Bottom of the lowest band, from local energies, in a tetragonal lattice with space group P4/mnc

A particle in the infinite continuum has H = −∇² + V, where

V = −0.5 C₁ − 0.2 C₂
C₁ = cos x cos z + cos y cos z
C₂ = sin 2x sin y − sin x sin 2y

The coordinates are the phases bᵢ·r of the cell's reciprocal basis, so ∇² = ∂x² + ∂y² + 0.25∂z², with energies in units of ħ²b₁²/2m. Reciprocal vectors G = (h, j, l) have integer entries, and |G|² = h² + j² + 0.25l². Bound the least energy E₀, which is measured from V's mean.

Bounds are rounded outwards (lower ones down, upper ones up). Percentages come from the printed numbers.

Term by term V ≥ −(0.5×2 + 0.2×2) = −1.4, and subdividing the cell proves V ≥ v = −1.01. To improve on E₀ ≥ −1.01, write H = (∇ + ∇S)†·(∇ + ∇S) + ε, with S real and periodic. Here ε = V + ∇²S − |∇S|² is the local energy of exp(−S). The first term is nonnegative and annihilates exp(−S), so min ε ≤ E₀ ≤ max ε (Barta).

Build S from C₁ and C₂. Each symmetrized wave C below has −∇²C = tC, so its coefficient in ∇Cᵢ·∇Cⱼ is that in CᵢCⱼ times (tᵢ + tⱼ − t)/2.

wave | t | size at most
C₁ | 1.25 | 2
C₂ | 5 | 2
C₃ = cos 2z | 1 | 1
C₄ = cos x cos y | 2 | 1
C₅ = cos x cos y cos 2z | 3 | 1
C₆ = cos 2x + cos 2y | 4 | 2
C₇ = cos 2x cos 2z + cos 2y cos 2z | 5 | 2
C₈ = cos 3x cos y + cos x cos 3y | 10 | 2
C₉ = sin 3x sin y cos z − sin x sin 3y cos z | 10.25 | 2
C₁₀ = cos 4x + cos 4y | 16 | 2
C₁₁ = cos 3x cos 3y | 18 | 1
C₁₂ = cos 4x cos 2y + cos 2x cos 4y | 20 | 2

C₁² = 1/2 + (1/2) C₃ + C₄ + C₅ + (1/4) C₆ + (1/4) C₇, so |∇C₁|² = 5/8 + (3/8) C₃ + (1/4) C₄ − (1/4) C₅ − (3/16) C₆ − (5/16) C₇
C₁C₂ = (1/2) C₉, so ∇C₁·∇C₂ = −C₉
C₂² = 1/2 − (1/2) C₄ − (1/4) C₆ + (1/2) C₈ − (1/4) C₁₀ − (1/2) C₁₁ + (1/4) C₁₂, so |∇C₂|² = 5/2 − 2 C₄ − (3/4) C₆ + (3/4) C₁₀ + 2 C₁₁ − (5/4) C₁₂

For S = s₁C₁ + s₂C₂, ε has mean −0.625 s₁² − 2.5 s₂², and its terms include C₁ times −0.5 − 1.25 s₁ and C₂ times −0.2 − 5 s₂.

The coefficients −0.4 and −0.04 would make ∇²S cancel V. Taking just that, S = −0.4 C₁ − 0.04 C₂ gives
ε = −0.104 − 0.06 C₃ − 0.0368 C₄ + 0.04 C₅ + 0.0312 C₆ + 0.05 C₇ + 0.032 C₉ − 0.0012 C₁₀ − 0.0032 C₁₁ + 0.002 C₁₂.
The waves add up to at most 0.3728 in size, so E₀ ≥ −0.477.

Tuned for the true minimum, S = −0.32 C₁ − 0.032 C₂ gives
ε = −0.06656 − 0.1 C₁ − 0.04 C₂ − 0.0384 C₃ − 0.023552 C₄ + 0.0256 C₅ + 0.019968 C₆ + 0.032 C₇ + 0.02048 C₉ − 0.000768 C₁₀ − 0.002048 C₁₁ + 0.00128 C₁₂.
Subdivision proves −0.258 ≤ ε ≤ 0.21 everywhere.

Since min ε is concave in S, it can be maximized numerically, and then proved by subdivision. The listed waves join S in order of their terms' sizes in the last ε above. The shortfall is measured from the upper end of −0.10726 ≤ E₀ ≤ −0.10725, which Ritz's method and a Schur complement give in 515 fully symmetric functions (the ground state is positive, so it has that symmetry).

waves in S | rounded coefficients of C₁, C₂ | E₀ ≥ | relative shortfall | time
C₁ and C₂ | −0.32, −0.033 | −0.258 | 141% | 88 ms
+ C₇, C₉ | −0.38, −0.038 | −0.179 | 67% | 0.2 s
+ C₃, C₅, C₆ | −0.38, −0.039 | −0.144 | 34% | 0.6 s
+ C₄, C₈, C₁₀, C₁₁, C₁₂ | −0.39, −0.039 | −0.131 | 22% | 4.9 s
+ 12 more from the previous row's ε | −0.40, −0.039 | −0.1117 | 4.1% | 1.5 s

Add one wave to C₁ and C₂ and optimize again, for six of the ten others. C₃ with a rounded coefficient of −0.046 gives E₀ ≥ −0.215 (removing 29% of the shortfall), C₆ with 0.0075 gives −0.213 (30%) and C₇ with 0.012 gives −0.194 (42%). C₄, C₅ and C₉ each remove little or nothing.

Second-order perturbation theory gives −0.5²×(1/2)/1.25 − 0.2²×(1/2)/5 ≈ −0.1040, which is provably too high, by about 3.0% of |E₀|.